Quenched free energy of a disordered three-state Potts ladder

Each site of an infinite two-leg ladder has one of three colours. A step adds a rung, with weight u if its colours agree or v if not, times x for each leg along which the colour repeats. Steps are independently of type A with (u, v) = (1, 5), B with (u, v) = (5, 1) or C with (u, v) = (1, 1), with probabilities 1/2, 1/4 and 1/4, and x = 3 throughout. Bound γ = lim ⟨ln Z⟩/N = −βf per step.

Bounds are rounded outwards (lower ones down, upper ones up), as are the least and greatest ratios below. Gaps come from the printed numbers.

The state is the last rung, alike or unlike. From the old state (row) to the new (column), the transfer matrices are A = [11 70; 7 90], B = [55 14; 35 18] and C = [11 14; 7 18].

By Jensen, averaging Z itself bounds γ from above: (1/2)A + (1/4)B + (1/4)C = [22 42; 14 54] has the characteristic polynomial λ² − 76λ + 600 and top eigenvalue 38 + 2√211 ≈ 67.0517, so γ ≤ 4.2055. Multiplying each type's matrix by some c > 0 only adds ⟨ln c⟩ to γ, but can improve this annealed bound (Morita). Annealing shifts the types' frequencies to 0.702, 0.205 and 0.093, and c = (2, 3, 7) counters that. It gives [143 210; 91 270]/2, with eigenvalue (413 + √92569)/4 ≈ 179.3129, and subtracting (1/2) ln 2 + (1/4) ln 3 + (1/4) ln 7 leaves γ ≤ 4.0815. Such weights on runs of 2 and 3 steps give 4.079794 and 4.0797792. From below, ln Z is convex in the entries' logarithms, so each entry may be replaced by its geometric mean: [16.4488 31.3050; 10.4674 40.2492] has eigenvalue 50.0123, and γ ≥ 3.9122.

End the product of matrices with the column e = (1, 1), which doesn't change γ. A step M after the k steps W multiplies Z by a weighted mean of the ratios of WMe's components to We's, whatever came earlier. So the mean logarithms of the least and greatest ratio bound γ.
k = 0: Ae = (81, 97): 81 to 97; Be = (69, 53): 53 to 69; Ce = (25, 25): 25. So (1/2) ln 81 + (1/4) ln 53 + (1/4) ln 25 ≤ γ ≤ (1/2) ln 97 + (1/4) ln 69 + (1/4) ln 25, or 3.994 ≤ γ ≤ 4.151.
k = 1: AAe = (7681, 9297): 7681/81 to 9297/97; ABe = (4469, 5253): 5253/97 to 4469/81; ACe = (2025, 2425): 25; BAe = (5813, 4581): 5813/69 to 4581/53; BBe = (4537, 3369): 3369/53 to 4537/69; BCe = (1725, 1325): 25; CAe = (2249, 2313): 2249/25 to 2313/25; CBe = (1501, 1437): 1437/25 to 1501/25; CCe = (625, 625): 25. So 4.071 ≤ γ ≤ 4.088.
k = 2: AAAe = (735281, 890497): 95.727 to 95.784; AABe = (416869, 504053): 54.216 to 54.273; AACe = (192025, 232425): 25; ABAe = (384613, 452981): 86.062 to 86.233; ABBe = (285737, 334969): 63.767 to 63.938; ABCe = (111725, 131325): 25; ACAe = (186649, 223913): 92.172 to 92.336; ACBe = (117101, 139837): 57.664 to 57.828; ACCe = (50625, 60625): 25; BAAe = (552613, 436181): 95.065 to 95.216; BABe = (319337, 250969): 54.784 to 54.935; BACe = (145325, 114525): 25; BBAe = (383849, 285913): 84.604 to 84.866; BBBe = (296701, 219437): 65.134 to 65.396; BBCe = (113425, 84225): 25; BCAe = (156077, 120349): 90.479 to 90.830; BCBe = (102673, 78401): 59.170 to 59.521; BCCe = (43125, 33125): 25; CAAe = (214649, 221113): 95.441 to 95.596; CABe = (122701, 125837): 54.404 to 54.559; CACe = (56225, 57825): 25; CBAe = (128077, 123149): 85.327 to 85.699; CBBe = (97073, 92401): 64.301 to 64.673; CBCe = (37525, 35925): 25; CCAe = (57121, 57377): 91.393 to 91.804; CCBe = (36629, 36373): 58.196 to 58.607; CCCe = (15625, 15625): 25. The unrounded ratios give 4.0788 ≤ γ ≤ 4.0807.

Gaps are relative to the plain annealed bound's excess over the last row's midpoint, 0.126.
k | sequences | γ ≥ | γ ≤ | gap | time
2 | 27 | 4.0788 | 4.0807 | 1.5% | <0.01 s
3 | 81 | 4.07968 | 4.07987 | 0.15% | <0.01 s
4 | 243 | 4.079768 | 4.079789 | 0.017% | <0.01 s
5 | 729 | 4.0797778 | 4.0797801 | 0.0018% | <0.01 s
6 | 2,187 | 4.07977888 | 4.07977911 | 0.00018% | <0.01 s

The periodic chain ABCA grows at 4.0700 per step, below γ. Long pure stretches, with eigenvalues (101 + √8201)/2, (73 + √3329)/2 and 25, give 4.1307, above γ.